Partition function of an Ising antiferromagnet on a preferential-attachment graph

Spins σ = ±1 on sites a to n have H = −ΣJσσ′ over 24 bonds.
J = −1: ac, ad, ae, af, ag, al, an, bc, bi, bj, bk, bm, cd, ce, ch, df, eh, fg, fi, fl, gj, gn, jk, km
Bound ln Z at kT = 2.

Bounds are rounded outwards (lower ones down, upper ones up), and the gaps between them come from the printed numbers.

As a trial state, keep only the tree ad, ae, al, bc, bi, ch, fg, fi, fl, gj, gn, jk, km. Correlations multiply along it, with t = tanh(1/2) = 0.4621, so the other bonds' J⟨σσ⟩ are: ac via lfib, t⁵; af via l, −t²; ag via lf, t³; an via lfg, −t⁴; bj via ifg, −t⁴; bk via ifgj, t⁵; bm via ifgjk, −t⁶; cd via bifla, −t⁶; ce via bifla, −t⁶; df via al, t³; eh via alfibc, t⁷. Gibbs–Bogoliubov adds (−t² + 2t³ − 2t⁴ + 2t⁵ − 3t⁶ + t⁷)/T to 14 ln 2 + 13 ln cosh(1/2), so ln Z ≥ 11.220. Retuning the tree's correlations gives 11.227, with ad moving most, to −0.53.

If a random tree contains each bond with probability ρ, then H is the mean of tree models with couplings J/ρ, and convexity bounds ln Z from above. With the two trees
ad, af, al, an, bc, bi, bk, cd, ce, ch, fg, jk, km
ac, ae, ag, bj, bm, df, eh, fg, fi, fl, gj, gn, jk
equally likely, ln Z ≤ 14 ln 2 + 11 ln cosh(1) + 2 ln cosh(1/2) ≤ 14.716. Over all 78,583 spanning trees, ρ is the effective resistance: it runs from about 0.34 on af to about 0.67 on bi. The unrounded values give 14.680.

Any n sites can hold Σρ ≤ n − 1, and within that limit the best ρ evens out |J|/ρ. Taking the densest part each time, and then contracting it, gives the bonds among a, c, d, e, f, g, h, l, n, with Σ|J| = 15 for eight tree bonds; then the rest, with Σ|J| = 9 for five tree bonds. So ln Z ≤ 14 ln 2 + 8 ln cosh(15/16) + 5 ln cosh(9/10) ≤ 14.600, whatever the signs.

Splitting Z by the relative signs of some spins merges them into one, which feels the sum of their fields. Each line bounds one branch's ln Z with its own best ρ, after any constant ΣJσσ′/T among the merged spins.
a = f: field −c − 2d − e − 2g − i − 2l − n; −1/2 + 13 ln 2 + 7 ln cosh(1) + 5 ln cosh(9/10) ≤ 13.3466
a = −f: field −c − e + i − n; 1/2 + 13 ln 2 + 6 ln cosh(5/6) + 4 ln cosh(3/4) + ln cosh(1/2) ≤ 12.5433
a = f = c: field −b − 3d − 2e − 2g − h − i − 2l − n; −1 + 12 ln 2 + ln cosh(3/2) + 5 ln cosh(1) + 5 ln cosh(9/10) ≤ 12.1413
a = f = −c: field b − d − 2g + h − i − 2l − n; 12 ln 2 + 3 ln cosh(1) + 5 ln cosh(9/10) + 3 ln cosh(1/2) ≤ 11.7787
a = −f = c: field −b − d − 2e − h + i − n; 12 ln 2 + 2 ln cosh(1) + 3 ln cosh(5/6) + 4 ln cosh(3/4) + ln cosh(1/2) ≤ 11.2781
a = −f = −c: field b + d + h + i − n; 1 + 12 ln 2 + 3 ln cosh(5/6) + 4 ln cosh(3/4) + 3 ln cosh(1/2) ≤ 11.6508
The table sums Z over these branches and those of further splits, giving each its own retuned tree for the lower bound. The spins are picked greedily for the upper bound, in an untimed search. Gaps are relative to ln Z − 14 ln 2, which by enumeration is 2.178.
spins merged | ln Z ≥ | ln Z ≤ | gap | time
af | 11.470 | 13.717 | 103% | 0.1 s
afc | 11.596 | 13.146 | 71% | 0.2 s
afci | 11.680 | 12.898 | 56% | 0.3 s
afcin | 11.713 | 12.685 | 45% | 0.6 s
afcine | 11.735 | 12.517 | 36% | 1 s
afcinej | 11.797 | 12.399 | 28% | 2 s
afcinejb | 11.863 | 12.023 | 7.3% | 2 s

Of nine rings of 3 bonds, all are frustrated; of eight rings of 4 bonds, none is frustrated. Enumeration gives the levels −12 (×38), −10 (×234), −8 (×692), −6 (×1428), … and ln Z = 11.882. Bethe's choice ρ = 1 gives 12.587, which the bounds already show to be too high. At other temperatures, without branching, ln Z is bounded as follows.
T | tree ≥ | exact | reweighted ≤
8 | 9.80 | 9.88 | 10.05
4 | 10.09 | 10.33 | 11.05
1 | 15.23 | 16.46 | 25.02
1/2 | 26.79 | 27.75 | 48.71